Tsirelson's bound for a Bell operator with 6 + 4 observables

Hermitian operators Aᵢ on one system and Bⱼ on another all square to 1. Let E₀ be the least mean of H over all such operators and all states. Does the bound for numbers ±1 still hold?
  (a) H = A₁(B₁ + B₂ + B₄) + A₂(B₁ − B₂ − B₄) + A₃(B₁ − B₃) + A₄(B₁ − B₃ − B₄) + A₅(B₁ + B₃ − B₄) + A₆(B₂ − B₄)
  (b) H = A₁(B₁ + 2B₂ + B₄) + A₂(2B₁ + B₂ + B₄) + A₃(B₁ + B₃) + A₄(B₁ − B₃ − B₄) + A₅(2B₁ − B₃ − B₄) + A₆(B₂ − 2B₄)
  (c) H = A₁(B₁ + B₂ + B₄) + A₂(B₁ + B₂ − B₄) + A₃(2B₁ − B₃) + A₄(B₁ − 2B₃ + B₄) + A₅(B₁ + 2B₃ − 2B₄) + A₆(B₂ − B₄)

Bounds are rounded outwards (lower ones down, upper ones up). Percentages come from the rounded numbers as printed.

(a) Write H = Σ AᵢCᵢ. With numbers ±1, the best A's give −Σ|Cᵢ|, and B₁ = 1 loses nothing. The signs of the B's give Σ|Cᵢ| = 6 for ++++, 8 for +++−, 8 for ++−+, 10 for ++−−, 6 for +−++, 8 for +−+−, 8 for +−−+, 10 for +−−−. So classically H ≥ −10.

For operators, with braces for anticommutators,
  C₁² = 3 + {B₁, B₂} + {B₁, B₄} + {B₂, B₄}
  C₂² = 3 − {B₁, B₂} − {B₁, B₄} + {B₂, B₄}
  C₃² = 2 − {B₁, B₃}
  C₄² = 3 − {B₁, B₃} − {B₁, B₄} + {B₃, B₄}
  C₅² = 3 + {B₁, B₃} − {B₁, B₄} − {B₃, B₄}
  C₆² = 2 − {B₂, B₄}
Weights are chosen roughly in proportion to 1/√⟨Cᵢ²⟩ at a numerical minimum of ⟨H⟩. The anticommutators cancel or fit into squares: W = 3C₁² + 2C₂² + 3C₃² + 2C₄² + 3C₅² + 4C₆² = 44 + {B₁, B₂} − 2{B₁, B₃} − 4{B₁, B₄} + {B₂, B₄} − {B₃, B₄} = 55 − [(−B₁ + B₂ − B₄)² + (2B₁ + B₃ + B₄)² + (B₁ + B₄)²] ≤ 55. As ⟨AᵢCᵢ⟩² ≤ ⟨Cᵢ²⟩, Cauchy–Schwarz gives ⟨H⟩² ≤ (1/3 + 1/2 + 1/3 + 1/2 + 1/3 + 1/4)·55 = 495/4, and E₀ ≥ −3√55/2 ≥ −11.1243.

In a singlet, spin components along unit vectors a and b have the mean product −a·b, so an Aᵢ along Cᵢ gives minus its length. With Pauli matrices Z and X, take B₁ = Z, B₂ = X, B₃ = −(4/5)Z − (3/5)X, B₄ = −(4/5)Z + (3/5)X. Then
  C₁ = (1/5)Z + (8/5)X, of length √65/5
  C₂ = (9/5)Z − (8/5)X, of length √145/5
  C₃ = (9/5)Z + (3/5)X, of length 3√10/5
  C₄ = (13/5)Z, of length 13/5
  C₅ = Z − (6/5)X, of length √61/5
  C₆ = (4/5)Z + (2/5)X, of length 2√5/5
and ⟨H⟩ ≤ −10.9746, which breaks the classical bound.

Hence −11.1243 ≤ E₀ ≤ −10.9746, a gap of 15% of the trial state's violation of the classical bound (10.9746 − 10 = 0.9746).

(b) The signs of the B's give Σ|Cᵢ| = 12 for ++++, 12 for +++−, 12 for ++−+, 14 for ++−−, 8 for +−++, 8 for +−+−, 8 for +−−+, 10 for +−−−. So classically H ≥ −14.

For operators,
  C₁² = 6 + 2{B₁, B₂} + {B₁, B₄} + 2{B₂, B₄}
  C₂² = 6 + 2{B₁, B₂} + 2{B₁, B₄} + {B₂, B₄}
  C₃² = 2 + {B₁, B₃}
  C₄² = 3 − {B₁, B₃} − {B₁, B₄} + {B₃, B₄}
  C₅² = 6 − 2{B₁, B₃} − 2{B₁, B₄} + {B₃, B₄}
  C₆² = 5 − 2{B₂, B₄}
Then W = 2C₁² + 2C₂² + 6C₃² + 2C₄² + 2C₅² + 3C₆² = 69 + 8{B₁, B₂} + 4{B₃, B₄} = 93 − [8(B₁ − B₂)² + 4(B₃ − B₄)²] ≤ 93. So ⟨H⟩² ≤ (1/2 + 1/2 + 1/6 + 1/2 + 1/2 + 1/3)·93 = 465/2, and E₀ ≥ −√930/2 ≥ −15.2480.

Take B₁ = Z, B₂ = Z, B₃ = −(1/2)Z − (√3/2)X, B₄ = −(1/2)Z − (√3/2)X. Then
  C₁ = (5/2)Z − (√3/2)X, of length √7
  C₂ = (5/2)Z − (√3/2)X, of length √7
  C₃ = (1/2)Z − (√3/2)X, of length 1
  C₄ = 2Z + √3 X, of length √7
  C₅ = 3Z + √3 X, of length 2√3
  C₆ = 2Z + √3 X, of length √7
and ⟨H⟩ = −1 − 2√3 − 4√7 ≤ −15.0471, which breaks the classical bound.

Hence −15.2480 ≤ E₀ ≤ −15.0471, a gap of 19% of the trial state's violation of the classical bound (15.0471 − 14 = 1.0471).

(c) The signs of the B's give Σ|Cᵢ| = 6 for ++++, 14 for +++−, 14 for ++−+, 12 for ++−−, 6 for +−++, 10 for +−+−, 14 for +−−+, 8 for +−−−. So classically H ≥ −14.

For operators,
  C₁² = 3 + {B₁, B₂} + {B₁, B₄} + {B₂, B₄}
  C₂² = 3 + {B₁, B₂} − {B₁, B₄} − {B₂, B₄}
  C₃² = 5 − 2{B₁, B₃}
  C₄² = 6 − 2{B₁, B₃} + {B₁, B₄} − 2{B₃, B₄}
  C₅² = 9 + 2{B₁, B₃} − 2{B₁, B₄} − 4{B₃, B₄}
  C₆² = 2 − {B₂, B₄}
Then W = 3C₁² + 3C₂² + 3C₃² + 2C₄² + 2C₅² + 4C₆² = 71 + 6{B₁, B₂} − 6{B₁, B₃} − 2{B₁, B₄} − 4{B₂, B₄} − 12{B₃, B₄} = 113 − [(1/7)(−6B₁ + 7B₂ + 4B₄)² + (2/7)(3B₁ + 7B₃ + 6B₄)² + (2/7)(B₁ + B₄)² + (1/7)B₄²] ≤ 113. So ⟨H⟩² ≤ (1/3 + 1/3 + 1/3 + 1/2 + 1/2 + 1/4)·113 = 1017/4, and E₀ ≥ −3√113/2 ≥ −15.9453.

Take B₁ = Z, B₂ = (4/5)Z + (3/5)X, B₃ = −(3/5)Z + (4/5)X, B₄ = −X. Then
  C₁ = (9/5)Z − (2/5)X, of length √85/5
  C₂ = (9/5)Z + (8/5)X, of length √145/5
  C₃ = (13/5)Z − (4/5)X, of length √185/5
  C₄ = (11/5)Z − (13/5)X, of length √290/5
  C₅ = −(1/5)Z + (18/5)X, of length √13
  C₆ = (4/5)Z + (8/5)X, of length 4√5/5
and ⟨H⟩ ≤ −15.7728, which breaks the classical bound.

Hence −15.9453 ≤ E₀ ≤ −15.7728, a gap of 9.7% of the trial state's violation of the classical bound (15.7728 − 14 = 1.7728).